Density-matrix bounds for triplet CaSe as its bond stretches, (8e, 8o)

The bond length is set to r = 2.3, 2.7, 3.2, 3.9, 4.6, 5.4 and 6.8 Å. At each point H is the Coulomb Hamiltonian of 8 electrons in the 8 natural orbitals of a ³B₁ CASSCF/cc-pVDZ solution, with 23 inner orbitals (12 a₁, 1 a₂, 5 b₁, 5 b₂) kept full. This finite model is defined by its integrals in double precision, and its lower bounds say nothing about the continuum.

Orbitals at 2.7 Å (C2v labels; main atomic weights; outer means beyond the valence shells):
1 (a₁): σ on Se; Se 4s 84%, Se 4p 9%
2 (b₂): Se 4pπ
3 (a₁): σ on Se; Se 4p 83%, Se 4s 12%
4 (b₁): Se 4pπ
5 (a₁): σ on Ca; Ca 4s 79%, Ca 4p 16%
6 (a₁): outer Se dσ
7 (b₂), 8 (b₁): outer Se dπ

E(r) is H's lowest triplet eigenvalue, in millihartree (mEh) from −3076.610 hartree. The correlation energy will mean its depth below Φ, the high-spin determinant of these orbitals with most weight in that state. How do the lower bounds hold up along this path, and what do they prove about its shape?

Energy bounds are rounded outwards (lower ones down, upper ones up). The gaps and percentages that follow come from the printed numbers.

⟨H⟩ is linear in the one- and two-electron density matrices (the moments), so its minimum under conditions that every state obeys is a lower bound, here certified in interval arithmetic. The minimizing moments are called the optimum. With annihilators a, occupations n = a†a and their total N, ⟨B†B⟩ ≥ 0 for any linear combination B of monomials aa (D), a†a† (Q) or a†a (G). For aaa (T1) or a†aa (T2), the three-electron terms cancel in ⟨B†B + BB†⟩ ≥ 0. With S_z = S = 1, the sum rules are ⟨X(N↑ − 5)⟩ = ⟨X(N↓ − 3)⟩ = ⟨XS₊⟩ = 0 for X = 1 or a†a.

Full CI gives the trial state Ψ (³B₁), which is numerically exact, so the gaps below are the lower bounds' own slack.
r | natural occupations | weight of Φ | correlation energy | E ≤
2.3 Å | 1.99 1.99 1.97 1.00 1.00 0.02 0.02 0.01 | 0.97 | 39.3 | 7.809
2.7 Å | 1.99 1.99 1.97 1.00 1.00 0.02 0.02 0.01 | 0.97 | 38.5 | −38.060
3.2 Å | 1.99 1.99 1.97 1.00 1.00 0.02 0.01 0.01 | 0.97 | 38.1 | −26.383
3.9 Å | 1.99 1.99 1.97 1.00 1.00 0.03 0.01 0.01 | 0.97 | 38.2 | 13.227
4.6 Å | 1.99 1.99 1.88 1.01 1.00 0.12 0.01 0.01 | 0.91 | 38.9 | 31.545
5.4 Å | 1.99 1.99 1.89 1.00 1.00 0.11 0.01 0.01 | 0.93 | 35.0 | 32.822
6.8 Å | 1.99 1.99 1.89 1.00 1.00 0.11 0.01 0.01 | 0.93 | 34.7 | 33.025

Lower bounds, with each gap as a share of the correlation energy:
r | DQ | DQG | DQG+T1 | DQG+T1+T2
2.3 Å | −174.9 (465%) | −1.07 (23%) | 4.38 (8.7%) | 7.692 (0.30%)
2.7 Å | −212.5 (453%) | −45.88 (20%) | −41.21 (8.2%) | −38.166 (0.28%)
3.2 Å | −197.9 (450%) | −34.06 (20%) | −29.54 (8.3%) | −26.485 (0.27%)
3.9 Å | −153.2 (436%) | 4.28 (23%) | 9.53 (9.7%) | 13.114 (0.30%)
4.6 Å | −175 (531%) | 18.03 (35%) | 24.53 (18%) | 31.385 (0.41%)
5.4 Å | −190 (637%) | 20.53 (35%) | 26.41 (18%) | 32.751 (0.20%)
6.8 Å | −209 (697%) | 20.88 (35%) | 26.68 (18%) | 32.975 (0.14%)
mean seconds | 0.4 | 0.7 | 1.3 | 9.1

Next is the DQG optimum, uncertified. An eigenvalue is the least value of a condition's mean square over B with coefficients of norm 1 (– if above −10⁻⁵). At every point another triplet is so close that the optimum may resemble a mixture of states.
r | DQG gap | largest difference from Ψ's occupations | T1 eigenvalue | T2 eigenvalue | gap closed by T1
2.3 Å | 8.879 | 0.33 | −0.0052 | −0.0099 | 61%
2.7 Å | 7.82 | 0.30 | −0.0055 | −0.010 | 60%
3.2 Å | 7.677 | 0.28 | −0.0053 | −0.011 | 59%
3.9 Å | 8.947 | 0.28 | −0.0074 | −0.013 | 59%
4.6 Å | 13.515 | 0.46 | −0.028 | −0.024 | 48%
5.4 Å | 12.292 | 0.58 | −0.027 | −0.024 | 48%
6.8 Å | 12.145 | 0.61 | −0.020 | −0.015 | 48%

At 2.7 Å, Ψ has the leading weights |22211000⟩ 0.974, |21111110⟩ 0.0045, |12121001⟩ 0.0032 (digits are occupations of that point's natural orbitals, in order). The DQG optimum violates T1, for example on orbitals 2 [Se 4pπ], 3 [σ on Se], 6 [outer Se dσ] and 7 [outer Se dπ]. Take B₁ = a₆↑a₂↓a₂↑ and B₂ = a₇↑a₃↑a₂↓ (braces are anticommutators).
rounded mean of | Ψ | DQG
{B₁†, B₁} = n₂↑n₂↓n₆↑ + (1−n₂↑)(1−n₂↓)(1−n₆↑) = 1 − n₂↑ − n₂↓ − n₆↑ + n₂↑n₂↓ + n₂↑n₆↑ + n₂↓n₆↑ | 0.0087 | 0.0073
{B₂†, B₂} = n₂↓n₃↑n₇↑ + (1−n₂↓)(1−n₃↑)(1−n₇↑) | 0.0029 | 0.0007
{B₁†, B₂} = −[n₂↓ + (1−n₂↓)]a†₂↑a†₆↑a₇↑a₃↑ = −a†₂↑a†₆↑a₇↑a₃↑ | −0.0041 | −0.0047
In the last column the cross term's size exceeds the Cauchy–Schwarz limit √(0.0073×0.0007) = 0.0023. For B = B₁ + 2B₂, ⟨B†B + BB†⟩ = 0.0073 + 4×0.0007 − 4×0.0047 = −0.0087, against 0.0039 in Ψ. Alone, this 2×2 block gives E ≥ −45.85, closing 0.4% of the gap.

That optimum also violates T2, for example on orbitals 2, 4 [Se 4pπ] and 7 [outer Se dπ]. For B = a†₄↓a₇↑a₂↑, {B†, B} = n₂↑(1−n₄↓)n₇↑ + (1−n₂↑)n₄↓(1−n₇↑) = n₄↓ − n₂↑n₄↓ + n₂↑n₇↑ − n₄↓n₇↑ has the mean 0.0025 in Ψ, but −0.0018 in that optimum. Alone, this inequality gives E ≥ −45.86, closing 0.3% of the gap.

At 4.6 Å, where the DQG gap is largest in mEh, Ψ has the leading weights |22211000⟩ 0.911, |22011200⟩ 0.039, |22111100⟩ 0.027. The DQG optimum violates T1, for example on orbitals 1 [Se 4pπ], 3 [Ca 4sσ] and 6 [Ca 4pσ]. For B = a₆↑a₃↓a₁↓, {B†, B} = n₁↓n₃↓n₆↑ + (1−n₁↓)(1−n₃↓)(1−n₆↑) = 1 − n₁↓ − n₃↓ − n₆↑ + n₁↓n₃↓ + n₁↓n₆↑ + n₃↓n₆↑ has the mean 0.007 in Ψ, but −0.013 in that optimum. Alone, this inequality gains next to nothing.

That optimum also violates T2, for example on orbitals 3 [Ca 4sσ], 5 [Se 4pπ] and 6 [Ca 4pσ]. For B = a†₅↓a₆↑a₃↓, {B†, B} = n₃↓(1−n₅↓)n₆↑ + (1−n₃↓)n₅↓(1−n₆↑) = n₅↓ − n₃↓n₅↓ + n₃↓n₆↑ − n₅↓n₆↑ has the mean 0.007 in Ψ, but −0.008 in that optimum. Alone, this inequality gains next to nothing.

At 6.8 Å, Ψ has the leading weights |22211000⟩ 0.932, |22011200⟩ 0.052, |11221010⟩ 0.0042. The DQG optimum violates T1, for example on orbitals 1 [Se 4pπ], 3 [Ca 4sσ] and 6 [Ca 4pσ]. For B = a₆↑a₃↓a₁↓, {B†, B} = n₁↓n₃↓n₆↑ + (1−n₁↓)(1−n₃↓)(1−n₆↑) = 1 − n₁↓ − n₃↓ − n₆↑ + n₁↓n₃↓ + n₁↓n₆↑ + n₃↓n₆↑ has the rounded mean 0.000 in Ψ, but −0.019 in that optimum. Alone, this inequality gains next to nothing.

One point's lower bound and another's upper bound enclose E(6.8 Å) − E(2.7 Å), which the trial energies put at 71.085.
conditions | at least | at most | width over that
DQG | 20.88 − (−38.060) = 58.94 | 33.025 − (−45.88) = 78.905 | 28%
DQG+T1 | 26.68 − (−38.060) = 64.74 | 33.025 − (−41.21) = 74.235 | 13%
DQG+T1+T2 | 32.975 − (−38.060) = 71.035 | 33.025 − (−38.166) = 71.191 | 0.22%
DQG proves that 2.7 Å is the lowest of these points in this orbital space, whereas DQ cannot rule out 2.3 Å, 3.2 Å, 3.9 Å, 4.6 Å, 5.4 Å or 6.8 Å.